Three charges, L = 1 with even parity: a lower bound from the local energy, built term by term

Particles 1, 2 and 3 move with masses 1, 10 and 0.5 and charges −1, −1 and 2, and their centre of mass is at rest. The distances of 1 and 2 from 3 are a and b, and from each other u. Throughout, ∇² stands for Σ∇ᵢ²/mᵢ and ∇f·∇g for Σ∇ᵢf·∇ᵢg/mᵢ, summed over the moving particles. E is the lowest level with orbital angular momentum 1 and even parity. In units with ħ = 1, in which the Coulomb energy of unit charges at unit distance is 1,
  H = −∇²/2 + V, with V = −2/a − 2/b + 1/u.
A large variational calculation gives E ≈ −0.317856 (computed), and the continuum for this symmetry starts at −5/21 (the symmetry rules out s orbitals). The task is to prove a lower bound without a basis set.

The configurations are |a − b| ≤ u ≤ a + b. The cosines of the triangle's angles at 1, 2 and 3 are c₁ = (a² + u² − b²)/(2au), c₂ = (b² + u² − a²)/(2bu) and c = (a² + b² − u²)/(2ab). The Cartesian coordinates x₁, y₁, x₂, y₂ are measured from 3. The lowest state with angular momentum 0 about the z axis is unique and has no nodes beyond those that its symmetry forces, so it is χ times a function of a, b and u, where χ = x₁y₂ − y₁x₂. As ∇²χ = 0, ∇²(χf) = χΔf, where Δf = ∇²f + 2∇χ·∇f/χ. Then
  |∇a|² = 3, |∇b|² = 21/10, |∇u|² = 11/10, ∇a·∇b = 2c, ∇a·∇u = c₁, ∇b·∇u = c₂/10, Δa = 12/a, Δb = 42/(5b), Δu = 22/(5u).

The local energy of φ = χ exp(−S) is
  W = Hφ/φ = V + ΔS/2 − |∇S|²/2.
For any state ψ of this form, integration by parts gives ⟨ψ|H − W|ψ⟩ = ∫|∇ψ − ψ∇φ/φ|²/2 ≥ 0, so E ≥ inf W (Barta's inequality). Here S must be finite inside the region. It may have cusps, but no kink across a surface, which would add a delta function to W. W is concave in the coefficients of S, so optimizing them is a convex problem with one constraint for each configuration, and only a few constraints are active. Adding a multiple of f to S changes W at the rate Δf/2 − ∇S·∇f. It can raise the best bound by at most its coefficient times the sum of these rates, weighted by the active constraints' Lagrange multipliers. Limits are for ε → 0⁺. Where W diverges, the constraint is that its leading coefficient is not negative, and the rates are those of that coefficient. The rates use the printed coefficients. Multipliers and optimized values are only computed. The multipliers add up to 1, apart from those where W diverges, and negligible ones are left out. “Proved” means that W ≥ the bound, with its denominators cleared, was verified rigorously for all configurations by Bernstein subdivision. Proved bounds are rounded down, and the gaps and their percentages come from the bounds and E as printed.

Start with S = αa + βb + γu, for which
  W = 2(3α − 1)/a + (21β − 10)/(5b) + (11γ + 5)/(5u) − 3α²/2 − 21β²/20 − 11γ²/20 − 2αβc − αγc₁ − βγc₂/10.
With γ = 0, β = 0.48 and α = 0.34, E ≥ −0.75 is proved, which leaves a gap of 0.43 to the computed E.
At the optimum, the active constraints are:
  (1) a = 1/ε + 5, b = 5, u = 1/ε (particle 1 far away, in line on the same side of 3): W → −1.5α² − 2αβ − αγ − 1.05β² + 0.1βγ − 0.55γ² + 0.84β − 0.4, multiplier 0.5
  (2) a = 5, b = 1/ε + 5, u = 1/ε (particle 2 far away, in line on the same side of 3): W → −1.5α² − 2αβ + αγ − 1.05β² − 0.1βγ − 0.55γ² + 1.2α − 0.4, multiplier 0.5
  (3) a = 5 + ε, b = ε, u = 5 (particle 2 at 3, in line on the same side of 3): εW → 4.2β − 2, multiplier 0.3
  (4) a = ε, b = 5 + ε, u = 5 (particle 1 at 3, in line on the same side of 3): εW → 6α − 2, multiplier 0.23
Constraint (1) lies on a = 1/ε + ℓ, b = ℓ, u = 1/ε for some ℓ, where
  W → (21β − 10)/(5ℓ) − 3(α + 2β/3 + γ/3)²/2 − 23(β − γ)²/60.

Each new term comes from a scan of simple ones, with constants sized from the variational wave function. Every candidate in turn is added, with all the coefficients roughly optimized, and one is picked by how much of the gap it closes, with a penalty for a long Δf. The other candidates shown are sampled afterwards, favouring those that gain, but leaving out any that beat it or nearly tie. Pairs of the candidates shown are tried too, though some may be skipped. A pair is kept only if it looks clearly better than those tried that include the term picked and have no tiny coefficient. The search also tries dropping a term that it added earlier, or changing any constant in it. These tries are reported only when they are adopted.

Round 1. About 170 candidates are tried for a term δf, including these:
  f = a²/(b + u), Δf = 30/(b + u) − 42a²/(5b(b + u)²) − 22a²/(5u(b + u)²) − 4a(2c + c₁)/(b + u)² + 2a²(16 + c₂)/(5(b + u)³).
  f = u²/(10 + a + b + u), Δf = 11/(10 + a + b + u) − 12u²/(a(10 + a + b + u)²) − 42u²/(5b(10 + a + b + u)²) − 2u(22 + 10c₁ + c₂)/(5(10 + a + b + u)²) + 2u²(31 + 20c + 10c₁ + c₂)/(5(10 + a + b + u)³).
  f = ln(20 + (u − a)²), Δf = −24(u − a)/(a(20 + (u − a)²)) + 44(u − a)/(5u(20 + (u − a)²)) + (41 − 20c₁)/(5(20 + (u − a)²)) + 2(20c₁ − 41)(u − a)²/(5(20 + (u − a)²)²).
  f = ab/(a + b + u), Δf = (a³ − 3a²b + 83a²u − 30ab² − 80abu + 20au² + 10b³ + 110b²u + 20bu² − 20u³)/(10abu(a + b + u)).
  f = b²/(a + u), Δf = 21/(a + u) − 12b²/(a(a + u)²) − 22b²/(5u(a + u)²) − 2b(20c + c₂)/(5(a + u)²) + b²(41 + 20c₁)/(5(a + u)³).
  f = (b − u)²/(10 + b + u), Δf = 84(b − u)/(5b(10 + b + u)) − 44(b − u)/(5u(10 + b + u)) + 2(16 − c₂)/(5(10 + b + u)) − 42(b − u)²/(5b(10 + b + u)²) − 22(b − u)²/(5u(10 + b + u)²) − 4(b − u)/(10 + b + u)² + 2(16 + c₂)(b − u)²/(5(10 + b + u)³).
  f = ln(30 + a − b + u), Δf = 12/(a(30 + a − b + u)) − 42/(5b(30 + a − b + u)) + 22/(5u(30 + a − b + u)) − (31 − 20c + 10c₁ − c₂)/(5(30 + a − b + u)²).
The rates are left out, because not all their weighted sums are reliable.
With all the coefficients optimized again:
  f | best δ | bound
  a²/(b + u) | −0.096 | −0.59
  u²/(10 + a + b + u) | no gain (meaning under about 1% of what is left to gain)
  ln(20 + (u − a)²) | no gain
  ab/(a + b + u) | 0.14 | −0.60
  b²/(a + u) | −0.043 | −0.65
  (b − u)²/(10 + b + u) | no gain
  ln(30 + a − b + u) | 7.8 | −0.69
Some of their pairs, including the one that looked best, as δf + ηg:
  f | g | best δ, η | bound
  a²/(b + u) | u²/(10 + a + b + u) | −0.17, 0.29 | −0.55
  a²/(b + u) | b²/(a + u) | −0.085, −0.024 | −0.56
  a²/(b + u) | ab/(a + b + u) | −0.065, 0.096 | −0.57
  ab/(a + b + u) | ln(30 + a − b + u) | 0.25, 6.1 | −0.51
Keep ab/(a + b + u) and ln(30 + a − b + u), so that S = αa + βb + γu + δab/(a + b + u) + η ln(30 + a − b + u).
With η = 6, δ = 0.26, γ = 0.2, β = 0.55 and α = 0.011, E ≥ −0.512 is proved, which leaves a gap of 0.19.
At the optimum, the active constraints are:
  (1) a = 1.1/ε, b = 1.01/ε, u = 0.11/ε (both far away, 3° apart as seen from 3): multiplier 0.88
  (2) a = 1/ε², b = 1/ε, u = 1/ε² + 1/ε (both far away, in line on opposite sides of 3): W → −1.5α² + 2αβ − αγ + αδ − 1.05β² − 0.1βγ − 1.05βδ − 0.55γ² − 0.05γδ − 0.2625δ², multiplier 0.12
  (3) a = ε + ε², b = ε², u = ε (both at 3, in line on the same side of 3): ε²W → 4.2β + 2.1δ − 0.14η − 2, multiplier 0.21
  (4) a = 0.64ε, b = ε, u = 1.64ε (both at 3, in line on opposite sides of 3): the coefficient of 1/ε in W, multiplier 0.13

Round 2. About 170 candidates are tried for a term ζf, including these:
  f = ln(5 + a + u), Δf = 12/(a(5 + a + u)) + 22/(5u(5 + a + u)) − (41 + 20c₁)/(10(5 + a + u)²).
  f = ln(10 + (b − u)²), Δf = 84(b − u)/(5b(10 + (b − u)²)) − 44(b − u)/(5u(10 + (b − u)²)) + 2(16 − c₂)/(5(10 + (b − u)²)) + 4(b − u)²(c₂ − 16)/(5(10 + (b − u)²)²).
  f = ln(100 + (b − u)²), Δf = 84(b − u)/(5b(100 + (b − u)²)) − 44(b − u)/(5u(100 + (b − u)²)) + 2(16 − c₂)/(5(100 + (b − u)²)) + 4(b − u)²(c₂ − 16)/(5(100 + (b − u)²)²).
  f = 1/(10 + a + b), Δf = −12/(a(10 + a + b)²) − 42/(5b(10 + a + b)²) + (51 + 40c)/(5(10 + a + b)³).
With all the coefficients optimized again:
  f | rates at (1), (2), (3), (4) | weighted sum | best ζ | bound
  ln(5 + a + u) | 0, 0, 0, 2.1 | 0.27 | 2.4 | −0.378
  ln(10 + (b − u)²) | 0, 0, 0, 0 | 0 | no gain
  ln(100 + (b − u)²) | 0, 0, 0, 0 | 0 | no gain
  1/(10 + a + b) | 0, 0, −0.042, −0.14 | −0.027 | −20 | −0.353
Keep 1/(10 + a + b), so that S = αa + βb + γu + δab/(a + b + u) + η ln(30 + a − b + u) + ζ/(10 + a + b).
With ζ = −20, η = 2, δ = 0.54, γ = 0.16, β = 0.29 and α = −0.001, E ≥ −0.355 is proved, which leaves a gap of 0.037.
At the optimum, the active constraints are:
  (1) a = 4.32, b = 3.87, u = 5.63 (87° apart as seen from 3): multiplier 0.59
  (2) a = 14, b = 4, u = 10 (in line on the same side of 3): multiplier 0.39
  (3) a = 1/ε², b = 1/ε, u = 1/ε² + 1/ε (both far away, in line on opposite sides of 3): W → −1.5α² + 2αβ − αγ + αδ − 1.05β² − 0.1βγ − 1.05βδ − 0.55γ² − 0.05γδ − 0.2625δ², multiplier 0.02
  (4) a = ε, b = 1/ε + ε, u = 1/ε (particle 1 at 3, particle 2 far away, in line on the same side of 3): εW → 6α + 3δ + η/5 − 2, multiplier 0.0098

Round 3. The term ln(30 + a − b + u) now adds little, as the others alone can reach −0.355.
Drop it, so that S = αa + βb + γu + δab/(a + b + u) + ζ/(10 + a + b).
With ζ = −23, δ = 0.6, γ = 0.2, β = 0.21 and α = 0.035, E ≥ −0.357 is proved, which leaves a gap of 0.039.
At the optimum, the active constraints are:
  (1) a = 4.38, b = 3.97, u = 5.61 (84° apart as seen from 3): multiplier 0.66
  (2) a = 15.2, b = 4.2, u = 11 (in line on the same side of 3): multiplier 0.34
  (3) a = ε, b = 1/ε + ε, u = 1/ε (particle 1 at 3, particle 2 far away, in line on the same side of 3): εW → 6α + 3δ − 2, multiplier 0.0067

Round 4. About 170 candidates are tried for a term ηf, including these:
  f = u²/(10 + u), Δf = 11/(10 + u) − 44u/(5(10 + u)²) + 11u²/(5(10 + u)³).
  f = ln(50 + b² + u²), Δf = 2(4000 + a² + 58b² + 68u²)/(5(50 + b² + u²)²).
  f = (a − b)/(3 + u), Δf = 12/(a(3 + u)) − 42/(5b(3 + u)) − 22(a − b)/(5u(3 + u)²) + (c₂ − 10c₁)/(5(3 + u)²) + 11(a − b)/(5(3 + u)³).
  f = (b − u)²/(5 + b + u)², Δf = 84(b − u)/(5b(5 + b + u)²) − 44(b − u)/(5u(5 + b + u)²) + 2(16 − c₂)/(5(5 + b + u)²) − 84(b − u)²/(5b(5 + b + u)³) − 44(b − u)²/(5u(5 + b + u)³) − 8(b − u)/(5 + b + u)³ + 6(16 + c₂)(b − u)²/(5(5 + b + u)⁴).
With all the coefficients optimized again:
  f | rates at (1), (2), (3) | weighted sum | best η | bound
  u²/(10 + u) | 0.058, −0.0097, 0 | 0.035 | 0.45 | −0.348
  ln(50 + b² + u²) | 0.035, −0.0056, 0 | 0.021 | 0.92 | −0.343
  (a − b)/(3 + u) | 0.036, −0.059, 0 | 0.0037 | no gain
  (b − u)²/(5 + b + u)² | 0.015, 0.024, 0 | 0.018 | 0.67 | −0.344
Keep ln(50 + b² + u²), so that S = αa + βb + γu + δab/(a + b + u) + ζ/(10 + a + b) + η ln(50 + b² + u²).
With η = 0.9, ζ = −20, δ = 0.7, γ = 0.14, β = 0.129 and α = 0.026, E ≥ −0.344 is proved, which leaves a gap of 0.026.
At the optimum, the active constraints are:
  (1) a = 5.4, b = 3.7, u = 6.7 (93° apart as seen from 3): multiplier 0.63
  (2) a = 15.7, b = 4.7, u = 11 (in line on the same side of 3): multiplier 0.2
  (3) a = 4.9, b = 13.2, u = 8.5 (13° apart as seen from 3): multiplier 0.17
  (4) a = 1/ε + ε, b = ε, u = 1/ε (particle 2 at 3, particle 1 far away, in line on the same side of 3): εW → 4.2β + 2.1δ − 2, multiplier 0.018

Round 5. About 170 candidates are tried for a term κf, including these:
  f = u(a − b)/(5 + a + b).
  f = u²/(10 + u).
  f = (a − b)²/(10 + u), Δf = 24(a − b)/(a(10 + u)) − 84(a − b)/(5b(10 + u)) + (51 − 40c)/(5(10 + u)) − 22(a − b)²/(5u(10 + u)²) + 2(a − b)(c₂ − 10c₁)/(5(10 + u)²) + 11(a − b)²/(5(10 + u)³).
  f = au/(a + b + u), Δf = (a³ + 43a²b − 3a²u + 10ab² − 40abu − 60au² − 10b³ + 10b²u + 100bu² + 20u³)/(10abu(a + b + u)).
  f = (b − u)²/(10 + a), Δf = 84(b − u)/(5b(10 + a)) − 44(b − u)/(5u(10 + a)) + 2(16 − c₂)/(5(10 + a)) − 12(b − u)²/(a(10 + a)²) + 4(b − u)(c₁ − 2c)/(10 + a)² + 6(b − u)²/(10 + a)³.
  f = ln(100 + b² + u²), Δf = 2(8000 + a² + 58b² + 68u²)/(5(100 + b² + u²)²).
With all the coefficients optimized again:
  f | rates at (1), (2), (3), (4) | weighted sum | best κ | bound
  u(a − b)/(5 + a + b) | 0.077, −0.015, −0.16, −8.4 | −0.13 | −0.025 | −0.3412
  u²/(10 + u) | −0.021, −0.035, 0.30, 0 | 0.031 | 0.45 | −0.3360
  (a − b)²/(10 + u) | 0.35, −0.78, −0.71, −8.4 | −0.21 | −0.043 | −0.3393
  au/(a + b + u) | 0.051, −0.15, −0.022, −1.1 | −0.021 | −0.060 | −0.3418
  (b − u)²/(10 + a) | 0.046, 0.35, −0.75, −8.4 | −0.18 | −0.013 | −0.3418
  ln(100 + b² + u²) | 0.019, −0.010, −0.053, 0 | 0.00096 | no gain
Keep u²/(10 + u), so that S = αa + βb + γu + δab/(a + b + u) + ζ/(10 + a + b) + η ln(50 + b² + u²) + κu²/(10 + u).
With κ = 0.45, η = 0.8, ζ = −22, δ = 0.7, γ = −0.16, β = 0.133 and α = 0.014, E ≥ −0.3364 is proved, which leaves a gap of 0.019.
At the optimum, the active constraints are:
  (1) a = 4.91, b = 3.8, u = 6.47 (95° apart as seen from 3): multiplier 0.45
  (2) a = 13.73, b = 3.57, u = 12.64 (65° apart as seen from 3): multiplier 0.32
  (3) a = 4, b = 9.2, u = 5.2 (in line on the same side of 3): multiplier 0.14
  (4) a = 20.6, b = 4.6, u = 16 (in line on the same side of 3): multiplier 0.09

Round 6. About 160 candidates are tried for a term νf, including these:
  f = (a − b)/(3 + u).
  f = ln(10 + b + u), Δf = 42/(5b(10 + b + u)) + 22/(5u(10 + b + u)) − (16 + c₂)/(5(10 + b + u)²).
  f = ln(5 + b + u), Δf = 42/(5b(5 + b + u)) + 22/(5u(5 + b + u)) − (16 + c₂)/(5(5 + b + u)²).
  f = ln(30 + (b − u)²), Δf = 84(b − u)/(5b(30 + (b − u)²)) − 44(b − u)/(5u(30 + (b − u)²)) + 2(16 − c₂)/(5(30 + (b − u)²)) + 4(b − u)²(c₂ − 16)/(5(30 + (b − u)²)²).
With all the coefficients optimized again:
  f | rates at (1), (2), (3), (4) | weighted sum | best ν | bound
  (a − b)/(3 + u) | 0.029, −0.031, 0.16, −0.042 | 0.022 | 0.30 | −0.3313
  ln(10 + b + u) | 0.0065, −0.0048, −0.014, −0.014 | −0.0018 | −0.81 | −0.3347
  ln(5 + b + u) | 0.0069, −0.0067, −0.019, −0.018 | −0.0033 | −0.48 | −0.3348
  ln(30 + (b − u)²) | 0.012, −0.062, −0.25, −0.0068 | −0.050 | −0.027 | −0.3350
Keep (a − b)/(3 + u), so that S = αa + βb + γu + δab/(a + b + u) + ζ/(10 + a + b) + η ln(50 + b² + u²) + κu²/(10 + u) + ν(a − b)/(3 + u).
With ν = 0.3, κ = 0.57, η = 0.8, ζ = −22, δ = 0.68, γ = −0.267, β = 0.161 and α = −0.003, E ≥ −0.332 is proved, which leaves a gap of 0.014.

So far, S = −0.003a + 0.161b − 0.267u + 0.68ab/(a + b + u) − 22/(10 + a + b) + 0.8 ln(50 + b² + u²) + 0.57u²/(10 + u) + 0.3(a − b)/(3 + u)
gives E ≥ −0.332. The gap is 3.3% of the first one, and 18% of the binding energy. Optimized, all the terms give −0.3313, and leaving out one that was added earlier would give:
  without ab/(a + b + u): −0.72
  without 1/(10 + a + b): −0.471
  without ln(50 + b² + u²): −0.348
  without u²/(10 + u): −0.341

The search went further. Those steps are left out, as each gained little or was not proved, but they did lead to a better bound. The best one proved is E ≥ −0.3294, which leaves a gap of 0.012, and comes from
  S = −0.0117a + 0.151b − 0.217u + 0.704ab/(a + b + u) − 23.4/(10 + a + b) + 0.95 ln(50 + b² + u²) + 0.49u²/(10 + u) + 0.34(a − b)/(3 + u) − 1.2au/(5 + a + u)².